A donor at the edge of a square quantum well

An electron between hard walls at z = 0 and 1 has H = ½p² − 1/r, with r measured from z = 0 on the axis, in effective atomic units. In the continuum, enclose E, the lowest level with L_z = −1, measured from ½π².

Bounds are rounded outwards (lower ones down, upper ones up), with the costs Δ rounded down, and θ and the lowest K up. Percentages come from the printed bounds, and the one after “at most” is rounded up.

With ρ the distance in the plane, 1/r ≤ 1/ρ gives the two-dimensional level n = 3/2, E ≥ −2/9.

Subband n is sin(nπz). The next six subbands, 2, 3, 4, 5, 6 and 7, cost 3, 8, 15, 24, 35 and 48 times ½π² more than the lowest, or at least Δ = 14.8, 39.4, 74, 118, 172 and 236. Hydrogen's level n = 2 gives ⟨1/r⟩ ≤ √(2⟨K⟩)/2 for the whole kinetic energy K. The ratio of that bound to K's excess over the threshold falls as K grows. So in the higher subbands it is greatest at their lowest K, about 19.8, where it's √39.6/29.6 ≤ θ = 0.22. So 0.78Δ is left after the attraction. Let V(ρ) be the elements of 1/r from the lowest subband, with V₁ the diagonal one. Keeping that subband alone, the planar well of depth V₁ bounds E from above. Completing a square with each higher subband's remaining cost gives the deeper well W = V₁ + ΣV²/(0.78Δ), which bounds it from below. The table shows three of the V. Its W sums five, unrounded, and charges the rest of the variance to the sixth Δ.
ρ | 1/ρ | V₁ | V to 2 | V to 3 | V to 4 | variance of 1/r | W | 0.93/ρ + 0.02
0.04 | 25.0 | 2.40 | 1.1 | 0.60 | 0.43 | 2.0 | 2.52 | 23.3
0.07 | 14.3 | 2.34 | 1.0 | 0.51 | 0.35 | 1.5 | 2.45 | 13.3
0.1 | 10.0 | 2.28 | 0.94 | 0.43 | 0.27 | 1.2 | 2.36 | 9.32
0.2 | 5.00 | 2.04 | 0.67 | 0.22 | 0.11 | 0.51 | 2.08 | 4.67
0.4 | 2.50 | 1.60 | 0.34 | 0.044 | 0.019 | 0.12 | 1.61 | 2.35
0.8 | 1.25 | 1.06 | 0.10 | −0.0053 | 0.0037 | 0.010 | 1.06 | 1.18
1 | 1.00 | 0.889 | 0.061 | −0.0059 | 0.0026 | 0.0037 | 0.890 | 0.950
3 | 0.333 | 0.328 | 0.0032 | −6.2e-4 | 2.3e-4 | 1.0e-5 | 0.328 | 0.330
5 | 0.200 | 0.199 | 7.1e-4 | −1.4e-4 | 5.5e-5 | 5.2e-7 | 0.199 | 0.206
8 | 0.125 | 0.125 | 1.7e-4 | −3.6e-5 | 1.4e-5 | 3.2e-8 | 0.125 | 0.136
The last column is proved to exceed W, so E ≥ −0.02 − 0.93²/(2·1.5²) ≥ −0.213. The mean squared separation along z is 1·(1/3 − 0.5/π²) ≈ 0.2827, so far out V₁ ≈ 1/ρ − 0.141/ρ³.

Fine staircases put V₁'s level between −0.199672 and −0.199619, so E ≤ −0.199619. All the V² add up to the variance of 1/r in the lowest subband, so W's sum can stop after a few terms, with the remainder charged to the next Δ:
terms | next Δ | lower | gap/binding | seconds
0 | 14.8 | −0.199745 | 0.063% | 0.7
1 | 39.4 | −0.199744 | 0.063% | 0.7
2 | 74 | −0.199744 | 0.063% | 0.7
3 | 118 | −0.199744 | 0.063% | 0.7
5 | 236 | −0.199744 | 0.063% | 0.7
So one subband misses at most 0.063% of the binding energy, which is taken at the upper bound. The staircases' own error is 42% of the last gap.

The one-subband state has ⟨ρ⟩ ≈ 3.35 and ⟨V₁⟩ ≈ 0.371, and ⟨V²⟩/Δ is 8.0e-4/14.8 ≈ 5.4e-5 for 2, 2.0e-5/39.4 ≈ 5.1e-7 for 3, 4.9e-6/74 ≈ 6.6e-8 for 4, 8.9e-7/118 ≈ 7.5e-9 for 5 and 3.5e-7/172 ≈ 2.0e-9 for 6 (uncertified).

Moving the donor (at the centre only odd n couple):
its z | θ | lower | upper | gap/binding
0.5 | 0.12 | −0.2179680 | −0.2178868 | 0.037%
0.375 | 0.22 | −0.216442 | −0.216321 | 0.056%
0.25 | 0.22 | −0.212250 | −0.212091 | 0.075%
0.125 | 0.22 | −0.206364 | −0.206214 | 0.073%
0 | 0.22 | −0.199744 | −0.199619 | 0.063%
−0.25 | 0.22 | −0.1863654 | −0.1862791 | 0.046%